When does the well e^(−r) + 12r e^(−4r) first bind in the s wave? Pointwise and averaged bounds

Take H = −∇² − g v(r) (ħ = 1, mass ½) in the continuum in three dimensions, with v(r) = e^(−r) + 12r e^(−4r). Bound states with ℓ = 0 appear at g = g₁, g₂, …. Write the radial function at zero energy as f/r, and bound g₁ by iterating from f₀ = 1. Compare the start 1 − e^(−3r), and the case of v multiplied by e^(−r).

Bounds are rounded outwards (lower ones down, upper ones up), and Temple's parameter ρ is rounded down. Errors and gaps come from the printed numbers.

Let h = Gf be the bounded solution of −h″ = v f with h(0) = 0. G has a positive kernel and eigenvalues 1/gⱼ, so g₁ lies between the extremes of f/Gf for any positive f (Collatz–Wielandt). Put fₙ₊₁ = Gfₙ.

v f₀ = e^(−r) + 12r e^(−4r)
f₁ = 11/8 − e^(−r) − (3/8 + 3r/4)e^(−4r)
f₀/f₁ has its minimum 1/(11/8) = 8/11 ≈ 0.72727 at r = ∞, and diverges at r = 0.
v f₁ = 11e^(−r)/8 − e^(−2r) + 33r e^(−4r)/2 − (3/8 + 51r/4)e^(−5r) − (9r/2 + 9r²)e^(−8r)
f₂ = 356061/256000 − 11e^(−r)/8 + e^(−2r)/4 − (33/64 + 33r/32)e^(−4r) + (219/1000 + 51r/100)e^(−5r) + (63/2048 + 9r/64 + 9r²/64)e^(−8r)
f₁/f₂ has its minimum (11/8)/(356061/256000) = 352000/356061 ≈ 0.98859 at r = ∞, and has its maximum, from the slopes, (7/4)/(7781/6400) = 11200/7781 ≈ 1.4394 at r = 0. Then f₃ and f₄ are found in the same way, but not written out.

G is symmetric, so aᵢ₊ⱼ = ∫₀^∞ v fᵢ fⱼ dr depends only on i + j, and each aₖ/aₖ₊₁ is a Rayleigh quotient above g₁.
a₀ = 1 + 3/4 = 7/4 = 1.75
a₁ = 11/8 − 1/2 + 33/32 − 3/40 − 51/100 − 9/128 − 9/256 = 7781/6400 ≈ 1.215781, a₀/a₁ = 11200/7781 ≈ 1.439404
a₂ = 742507/691200 ≈ 1.074229, a₁/a₂ = 840348/742507 ≈ 1.131771
a₃ ≈ 0.9788460, a₂/a₃ ≈ 1.097444
a₄ ≈ 0.8970608, a₃/a₄ ≈ 1.091170

Temple's inequality needs a number ρ ≤ g₂. Here Tr G = ∫ r v dr = 11/8 = 1.375, so g₁ ≤ a₁/a₂ ≤ 1.132 gives g₂ ≥ 1/(11/8 − 1/1.132) ≥ 2.03. With ρ = 2.03, g₁ ≥ (ρaₖ₊₁ − aₖ)/(ρaₖ₊₂ − aₖ₊₁) if the numerator is positive, and k = 0 gives about 0.718036/0.964903. The row for fₙ gives the extremes of fₙ₋₁/fₙ, and then Temple's lower and Rayleigh's upper bound from the unrounded moments up to a₂ₙ, each pair with its relative gap.

iterate | least ratio | greatest | gap/g₁ | Temple | Rayleigh | gap/g₁
f₁ | 0.72 | none | open | 0.74 | 1.132 | 36%
f₂ | 0.98 | 1.44 | 42% | 1.0838 | 1.0912 | 0.68%
f₃ | 1.064 | 1.132 | 6.2% | 1.08930 | 1.089620 | 0.029%
f₄ | 1.0838 | 1.0975 | 1.3% | 1.089535 | 1.0895495 | 0.0013%

A validated node count gives 1.08954606 < g₁ < 1.08954607, and g₂ ≈ 5.049. Measured from the middle of that interval, the last step divided the least ratio's error by 4.4 and Rayleigh's by 22. Knowing g₂ ≥ 5.04 would raise Temple's bound at f₂ to 1.08943, and cut its error from 0.53% to 0.011%.

Starting instead from f₀ = 1 − e^(−3r):
v f₀ = e^(−r) − (1 − 12r)e^(−4r) − 12r e^(−7r)
f₁ = 6819/5488 − e^(−r) − (5/16 + 3r/4)e^(−4r) + (24/343 + 12r/49)e^(−7r)
f₀/f₁ has its minimum 1/(6819/5488) = 5488/6819 ≈ 0.80481 at r = ∞, and has its maximum, from the slopes, 3/(123/98) = 98/41 ≈ 2.3902 at r = 0. Then f₂ is found in the same way, but not written out.
a₀ = 1 − 1/2 + 3/4 + 1/7 − 24/49 + 3/25 = 5013/4900 ≈ 1.023061
a₁ ≈ 0.88516473, a₀/a₁ ≈ 1.155786
a₂ ≈ 0.80257526, a₁/a₂ ≈ 1.102906
So a₁/a₂ gives g₁ ≤ 1.103, an error of 1.2% instead of 3.9%, and f₁/f₂ lies between 1.019 and 1.22, a gap of 18% instead of 42%.

For v multiplied by e^(−r), from f₀ = 1:
v f₀ = e^(−2r) + 12r e^(−5r)
f₁ = 221/500 − e^(−2r)/4 − (24/125 + 12r/25)e^(−5r)
f₀/f₁ has its minimum 1/(221/500) = 500/221 ≈ 2.2624 at r = ∞, and diverges at r = 0.
v f₁ = 221e^(−2r)/500 − e^(−4r)/4 + 663r e^(−5r)/125 − (24/125 + 87r/25)e^(−7r) − (288r/125 + 144r²/25)e^(−10r)
f₂ = 2023221/13720000 − 221e^(−2r)/2000 + e^(−4r)/64 − (1326/15625 + 663r/3125)e^(−5r) + (1038/42875 + 87r/1225)e^(−7r) + (126/15625 + 144r/3125 + 36r²/625)e^(−10r)
f₁/f₂ has its minimum (221/500)/(2023221/13720000) = 356720/119013 ≈ 2.9973 at r = ∞, and has its maximum, from the slopes, (49/50)/(116449/490000) = 480200/116449 ≈ 4.1237 at r = 0.
a₀ = 1/2 + 12/25 = 49/50 = 0.98
a₁ = 221/1000 − 1/16 + 663/3125 − 24/875 − 87/1225 − 72/3125 − 36/3125 = 116449/490000 ≈ 0.2376510, a₀/a₁ = 480200/116449 ≈ 4.123694
a₂ ≈ 0.071488818, a₁/a₂ ≈ 3.324310
a₃ ≈ 0.022000084, a₂/a₃ ≈ 3.249479
a₄ ≈ 0.0067946175, a₃/a₄ ≈ 3.237869
Tr G = 221/500 = 0.442 and g₁ ≤ a₁/a₂ ≤ 3.325 allow ρ = 7.07. Temple's quotient at f₂ is about 0.0840518/0.0260379, so the moments give 3.2280 ≤ g₁ ≤ 3.2379, while f₁/f₂ lies between 2.99 and 4.13. These gaps are 0.31% and 35% of the node count's g₁ ≈ 3.235.